Bounds on Li₂H₂⁶⁺ (line, R = 0.8 bohr) carried over from other molecules

Two electrons move in the continuum around fixed nuclei: Li(1), H(1), Li(2) and H(2) lie on a line in that order, with spacing R, where R = 0.8. In atomic units Ĥ = h₁ + h₂ + 1/r₁₂, with h = −∇²/2 − 3/r_Li(1) − 1/r_H(1) − 3/r_Li(2) − 1/r_H(2). Energies omit the nuclear repulsion, 3·3/0.8 + 1/1.6 + 9/1.6 + 3/2.4 = 18.75. The point group is C∞v, of whose rotations about the z axis only multiples of 45° are used to sort the states. How well do certified results for other charges and sizes bound the energy E of its lowest singlet and triplet, with no new integral?

Bounds are rounded outwards (lower ones down, upper ones up), with L/κ and its weighted sum rounded down and the cost of missing charge up. Percentages come from the printed numbers.

Let another molecule have the certified lower bound L, and fit on some of these centres when enlarged κ times. Scaling gives κT − ΣZ/r + 1/r₁₂ ≥ L/κ with its charges Z, where T is the kinetic energy. From a library of solved molecules of comparable charge and size, a linear program picks some, with weights w that use no more repulsion than Ĥ has (Σw ≤ 1), and leave a share t = 1 − Σwκ ≥ 0 of T. If charges totalling z are missing once w is rounded down, they and tT are bounded like a hydrogenic atom, which costs z²/t for singlets and 5z²/(8t) for triplets. Then E is at least Σ wL/κ less that cost. Each row names a molecule, its charges and the centres that it is put on, and κ is the first two centres' distance here over that in the molecule (rounded up if irrational).

singlets of diatomics | L | κ | Z at Li(1) | Z at H(1) | Z at Li(2) | Z at H(2) | L/κ | w
Li₂⁴⁺ (3, 3) on Li(1), Li(2) | −11.539 | 1.6/2 = 0.8 | 3 | 0 | 3 | 0 | −14.424 | 0.25
Li₂⁴⁺ (3, 3) on H(1), H(2) | −11.539 | 1.6/2 = 0.8 | 0 | 3 | 0 | 3 | −14.424 | 1/3
B₂⁸⁺ (5, 5) on Li(1), Li(2) | −32.327 | 1.6/1.25 = 1.28 | 5 | 0 | 5 | 0 | −25.256 | 0.25
C₂¹⁰⁺ (6, 6) on Li(1), Li(2) | −44.857 | 1.6/1.25 = 1.28 | 6 | 0 | 6 | 0 | −35.045 | 1/6
weighted sum |  | 1 | 3 | 1 | 3 | 1 | −20.5689 | 1

No charge is missing, so E ≥ −20.5689.

singlets of up to three centres | L | κ | Z at Li(1) | Z at H(1) | Z at Li(2) | Z at H(2) | L/κ | w
He₂H³⁺ (1, 2, 2) on H(2), Li(2), Li(1) | −6.339 | 0.8/1.25 = 0.64 | 2 | 0 | 2 | 1 | −9.905 | 0.3125
Li₂He⁶⁺ (2, 3, 3) on H(2), Li(2), Li(1) | −14.513 | 0.8/1 = 0.8 | 3 | 0 | 3 | 2 | −18.142 | 0.34375
Li₂He⁶⁺ (3, 2, 3) on Li(1), H(1), Li(2) | −16.278 | 0.8/1 = 0.8 | 3 | 2 | 3 | 0 | −20.348 | 0.03125
Be₂Li⁹⁺ (4, 3, 4) on Li(1), H(1), Li(2) | −39.295 | 0.8/0.5 = 1.6 | 4 | 3 | 4 | 0 | −24.560 | 0.3125
weighted sum |  | 1 | 3 | 1 | 3 | 1 | −17.6425 | 1

No charge is missing, so E ≥ −17.6425.

singlets of up to four centres | L | κ | Z at Li(1) | Z at H(1) | Z at Li(2) | Z at H(2) | L/κ | w
He₂H³⁺ (1, 2, 2) on H(2), Li(2), Li(1) | −6.339 | 0.8/1.25 = 0.64 | 2 | 0 | 2 | 1 | −9.905 | 0.32
He₂H³⁺ (2, 1, 2) on Li(1), H(1), Li(2) | −7.055 | 0.8/1.25 = 0.64 | 2 | 1 | 2 | 0 | −11.024 | 0.03
Be₂H⁷⁺ (4, 1, 4) on Li(1), H(1), Li(2) | −28.360 | 0.8/0.5 = 1.6 | 4 | 1 | 4 | 0 | −17.725 | 0.29
Li₂He₂⁸⁺ (3, 2, 3, 2) on Li(1), H(1), Li(2), H(2) | −18.963 | 0.8/1 = 0.8 | 3 | 2 | 3 | 2 | −23.704 | 0.34
C₂¹⁰⁺ (6, 6) on Li(1), Li(2) | −50.861 | 1.6/0.8 = 2 | 6 | 0 | 6 | 0 | −25.431 | 0.02
weighted sum |  | 1 | 3 | 1 | 3 | 1 | −17.2086 | 1

No charge is missing, so E ≥ −17.2086. From above, the library's best singlet trial function for this shape, that of LiHeH₂⁵⁺ (2, 1, 3, 1) on Li(1), H(1), Li(2), H(2), with κ = 1, has T ≤ 7.611, 1/r₁₂ ≤ 1.565 and Σ1/r ≥ 1.450 at Li(1), 2.765 at H(1), 5.343 at Li(2) and 2.288 at H(2), so E ≤ 7.611 + (1.565 − 3·1.450 − 2.765 − 3·5.343 − 2.288) ≤ −16.256.

triplets of diatomics | L | κ | Z at Li(1) | Z at H(1) | Z at Li(2) | Z at H(2) | L/κ | w
Li₂⁴⁺ (3, 3) on Li(1), Li(2) | −11.508 | 1.6/2 = 0.8 | 3 | 0 | 3 | 0 | −14.385 | 31/60
Be₂⁶⁺ (4, 4) on Li(1), H(2) | −18.805 | 2.4/2.5 = 0.96 | 4 | 0 | 0 | 4 | −19.589 | 0.05
BBe⁷⁺ (5, 4) on H(1), H(2) | −25.865 | 1.6/1.5 = 16/15 | 0 | 5 | 0 | 4 | −24.249 | 0.2
B₂⁸⁺ (5, 5) on Li(1), Li(2) | −32.235 | 1.6/1.25 = 1.28 | 5 | 0 | 5 | 0 | −25.184 | 1/30
CB⁹⁺ (6, 5) on Li(2), Li(1) | −38.546 | 1.6/1.25 = 1.28 | 5 | 0 | 6 | 0 | −30.115 | 7/60
NC¹¹⁺ (7, 6) on Li(2), Li(1) | −54.574 | 1.6/1 = 1.6 | 6 | 0 | 7 | 0 | −34.109 | 1/12
weighted sum |  | 1 | 3 | 1 | 3 | 1 | −20.4568 | 1

No charge is missing, so E ≥ −20.4568.

triplets of up to three centres | L | κ | Z at Li(1) | Z at H(1) | Z at Li(2) | Z at H(2) | L/κ | w
Li₂He⁶⁺ (2, 3, 3) on H(2), Li(2), Li(1) | −14.277 | 0.8/1 = 0.8 | 3 | 0 | 3 | 2 | −17.847 | 8/31
Li₃⁷⁺ (3, 3, 3) on H(2), Li(2), Li(1) | −17.913 | 0.8/0.8 = 1 | 3 | 0 | 3 | 3 | −17.913 | 5/31
He₂H³⁺ (2, 1, 2) on Li(1), H(1), Li(2) | −6.900 | 0.8/1.25 = 0.64 | 2 | 1 | 2 | 0 | −10.782 | 10/31
Be₂Li⁹⁺ (4, 3, 4) on Li(1), H(1), Li(2) | −36.181 | 0.8/0.5 = 1.6 | 4 | 3 | 4 | 0 | −22.614 | 7/31
C₂¹⁰⁺ (6, 6) on Li(1), Li(2) | −49.728 | 1.6/0.8 = 2 | 6 | 0 | 6 | 0 | −24.864 | 1/31
weighted sum |  | 1 | 3 | 1 | 3 | 1 | −16.8814 | 1

No charge is missing, so E ≥ −16.8814.

triplets of up to four centres | L | κ | Z at Li(1) | Z at H(1) | Z at Li(2) | Z at H(2) | L/κ | w
He₂H³⁺ (2, 1, 2) on Li(1), H(1), Li(2) | −6.900 | 0.8/1.25 = 0.64 | 2 | 1 | 2 | 0 | −10.782 | 0.184
BeLiH⁶⁺ (4, 1, 3) on Li(2), H(1), Li(1) | −20.856 | 0.8/0.6 = 4/3 | 3 | 1 | 4 | 0 | −15.642 | 0.143
He₃H⁵⁺ (2, 2, 1, 2) on H(2), Li(2), H(1), Li(1) | −9.233 | 0.8/1.25 = 0.64 | 2 | 1 | 2 | 2 | −14.427 | 0.328
LiHe₃⁷⁺ (3, 2, 2, 2) on Li(1), H(1), Li(2), H(2) | −15.513 | 0.8/1 = 0.8 | 3 | 2 | 2 | 2 | −19.392 | 0.143
Li₂He₂⁸⁺ (3, 2, 3, 2) on Li(1), H(1), Li(2), H(2) | −18.567 | 0.8/1 = 0.8 | 3 | 2 | 3 | 2 | −23.209 | 0.027
C₂¹⁰⁺ (6, 6) on Li(1), Li(2) | −49.728 | 1.6/0.8 = 2 | 6 | 0 | 6 | 0 | −24.864 | 0.171
weighted sum |  | 37363/37500 | 2.989 | 0.995 | 2.989 | 0.996 | −16.6042 | 0.996

With z = 0.011 + 0.005 + 0.011 + 0.004 and t = 137/37500, E ≥ −16.6042 − 0.1645 = −16.7687. From above, the library's best triplet trial function for this shape, that of LiHeH₂⁵⁺ (3, 1, 2, 1) on Li(1), H(1), Li(2), H(2), with κ = 1, has T ≤ 7.487, 1/r₁₂ ≤ 0.677 and Σ1/r ≥ 3.701 at Li(1), 2.661 at H(1), 2.907 at Li(2) and 1.608 at H(2), so E ≤ 7.487 + (0.677 − 3·3.701 − 2.661 − 3·2.907 − 1.608) ≤ −15.929.

Solving this system directly shows the losses. In brackets is each bound's distance from the direct upper bound, relative to the ionization energy (the ion's ground energy, from a separate trial function, less this level's upper bound: −9.006 + 16.728 = 7.722 for ¹Σ⁺, −9.006 + 16.344 = 7.338 for ³Σ⁺):

spin | direct enclosure | direct, without electron repulsion | carried lower bounds | carried upper bound
singlet | [−16.729391, −16.728880] | −18.016 (17%) | −20.5689 (50%), −17.6425 (12%), −17.2086 (6.2%) | −16.256 (6.1%)
triplet | [−16.3445356, −16.3444772] | −17.049 (9.6%) | −20.4568 (56%), −16.8814 (7.3%), −16.7687 (5.8%) | −15.929 (5.7%)